A one-dimensional cluster A₂BC with contact forces

The real line holds two bosons A of mass 1, one particle B of mass 1 and one particle C of mass 2. H = Σpᵢ²/2mᵢ + Σgᵢⱼδ(xᵢ − xⱼ) over six pairs (ħ = 1), where g(AA) = 1, g(AB) = −1, g(AC) = −2 and g(BC) = −4. Is A₂BC stable, and where is the bottom E of its spectrum?

Decimal bounds, including those on the margin of stability, are rounded outwards (lower ones down, upper ones up). Percentages come from the printed bounds.

A pair of reduced mass μ has the cusp exp(−κ|x|), with κ = −μg: κ(AA) = −1 × 1/2 = −1/2, κ(AB) = 1 × 1/2 = 1/2, κ(AC) = 2 × 2/3 = 4/3 and κ(BC) = 4 × 2/3 = 8/3. So AB is bound at −½ × 1/2 × 1 = −1/4, AC is bound at −½ × 4/3 × 2 = −4/3 and BC is bound at −½ × 8/3 × 4 = −16/3.

Hall–Post: the internal kinetic energy is the sum of the pairs' relative ones with weights (mᵢ + mⱼ)/5, and each weight divides that pair's energy. Dropping the AA repulsion leaves E ≥ −2 × (1/4)/(2/5) − 2 × (4/3)/(3/5) − (16/3)/(3/5) = −175/12 ≥ −14.5834.

Barta: E is at least the least Hψ/ψ of any positive ψ. The product ψ of the six cusps cancels every δ, and decays in each gap at the rate a = Σκ of the pairs spanning it. With vᵢ = −∂ᵢ ln ψ/mᵢ, the six orderings up to reflection have
ordering | a | v | Hψ/ψ = −Σ½mv² | probability
AABC | 4/3, 11/3, 16/3 | −4/3, −7/3, −5/3, 8/3 | −8/9 − 49/18 − 25/18 − 64/9 = −109/9 | 44/383
AACB | 4/3, 11/3, 11/3 | −4/3, −7/3, 0, 11/3 | −8/9 − 49/18 − 121/18 = −31/3 | 64/383
ABAC | 4/3, 4, 16/3 | −4/3, −8/3, −4/3, 8/3 | −8/9 − 32/9 − 8/9 − 64/9 = −112/9 | 121/1149
ABCA | 4/3, 4, 4/3 | −4/3, −8/3, 4/3, 4/3 | −8/9 − 32/9 − 16/9 − 8/9 = −64/9 | 484/1149
ACAB | 4/3, 4, 11/3 | −4/3, −4/3, 1/3, 11/3 | −8/9 − 16/9 − 1/18 − 121/18 = −85/9 | 176/1149
BAAC | 11/3, 4, 16/3 | −11/3, −1/3, −4/3, 8/3 | −121/18 − 1/18 − 8/9 − 64/9 = −133/9 | 44/1149
The least value, in BAAC, proves E ≥ −133/9 ≥ −14.7778. The probabilities go as 1/Πa, and averaging gives E ≤ −32528/3447 ≤ −9.4366.

The v need not be a gradient. Squaring ∂ᵢ + mᵢvᵢ proves E ≥ −max Σ½mv² whenever the separation speeds of two neighbours, before and after their exchange, add up to at least −2g: −2 for AA, 2 for AB, 4 for AC and 8 for BC. The optimum rounds to this, with v reversed and negated in mirror images.
ordering | v | Σ½mv²
AABC | −1.05, −2.05, −1.68, 2.4 | 9.8237
AACB | −1.14, −2.14, −0.22, 3.7 | 9.833
ABAC | −1.59, −2.37, −0.74, 2.34 | 9.8219
ABCA | −2.04, −2.72, 1.28, 2.2 | 9.8384
ACAB | −1.88, −1.24, 0.84, 3.52 | 9.8528
BAAC | −2.97, −0.19, −1.19, 2.17 | 9.84545
In ABCA, for instance, AB has −0.68 + 2.68 = 2 with BACA, BC has 4 + 4 = 8 with ACBA and CA has 0.92 + 3.08 = 4 with ABAC. Hence E ≥ −9.8528.

For an upper bound, let the rate in a gap depend freely on the two groups that it separates: a = 1.7 for A–ABC, 3.6 for B–A₂C, 5 for C–A₂B, 3.6 for A₂–BC and 4.3 for AB–AC.
ordering | probability, rounded to sum to 1 | v | Σ½mv² | contacts Σga
AABC | 0.1380 | −1.7, −1.9, −1.4, 2.5 | 10.48 | 1.7 − 3.6 − 20 = −21.9
AACB | 0.1917 | −1.7, −1.9, 0, 3.6 | 9.730 | 1.7 − 7.2 − 14.4 = −19.9
ABAC | 0.1155 | −1.7, −2.6, −0.7, 2.5 | 11.32 | −1.7 − 4.3 − 10 = −16
ABCA | 0.3398 | −1.7, −2.6, 1.3, 1.7 | 7.960 | −1.7 − 17.2 − 3.4 = −22.3
ACAB | 0.1605 | −1.7, −1.3, 0.7, 3.6 | 9.860 | −3.4 − 8.6 − 3.6 = −15.6
BAAC | 0.0545 | −3.6, −0.7, −0.7, 2.5 | 13.22 | −3.6 + 4.3 − 10 = −9.3
The unrounded entries give E ≤ −9.6456, and sums of 3, 8 and 24 such functions, with identical particles told apart and then symmetrized, give −9.6644, −9.7051 and −9.7144 (1.3 s).

Against E ≤ −9.7144, relative gaps are 50% for Hall–Post, 52% for Barta and 1.2% for the unrounded v, whose bound is −9.8356 (20 ms). Dropping the AA repulsion lowers that to −10.629. Uncertified, the optimum's multipliers (and the trial state) give probability 0.273 (0.315) to ABCA, 0.210 (0.197) to AACB and 0.158 (0.161) to ACAB, the trial state's three likeliest orderings, while ⟨δ⟩ is 0.63 (0.74) for AA, 1.26 (1.27) for AB, 1.59 (1.56) for AC and 2.86 (2.84) for BC.

The same bound on the fragments gives thresholds of at least −7.9327 for A + ABC, −16/3 for A₂ + BC, at least −2.2500 for B + A₂C, −19/12 for AB + AC and at least −0.4445 for C + A₂B. So A₂BC is stable, by at least 1.7817, or about 18% of |E|.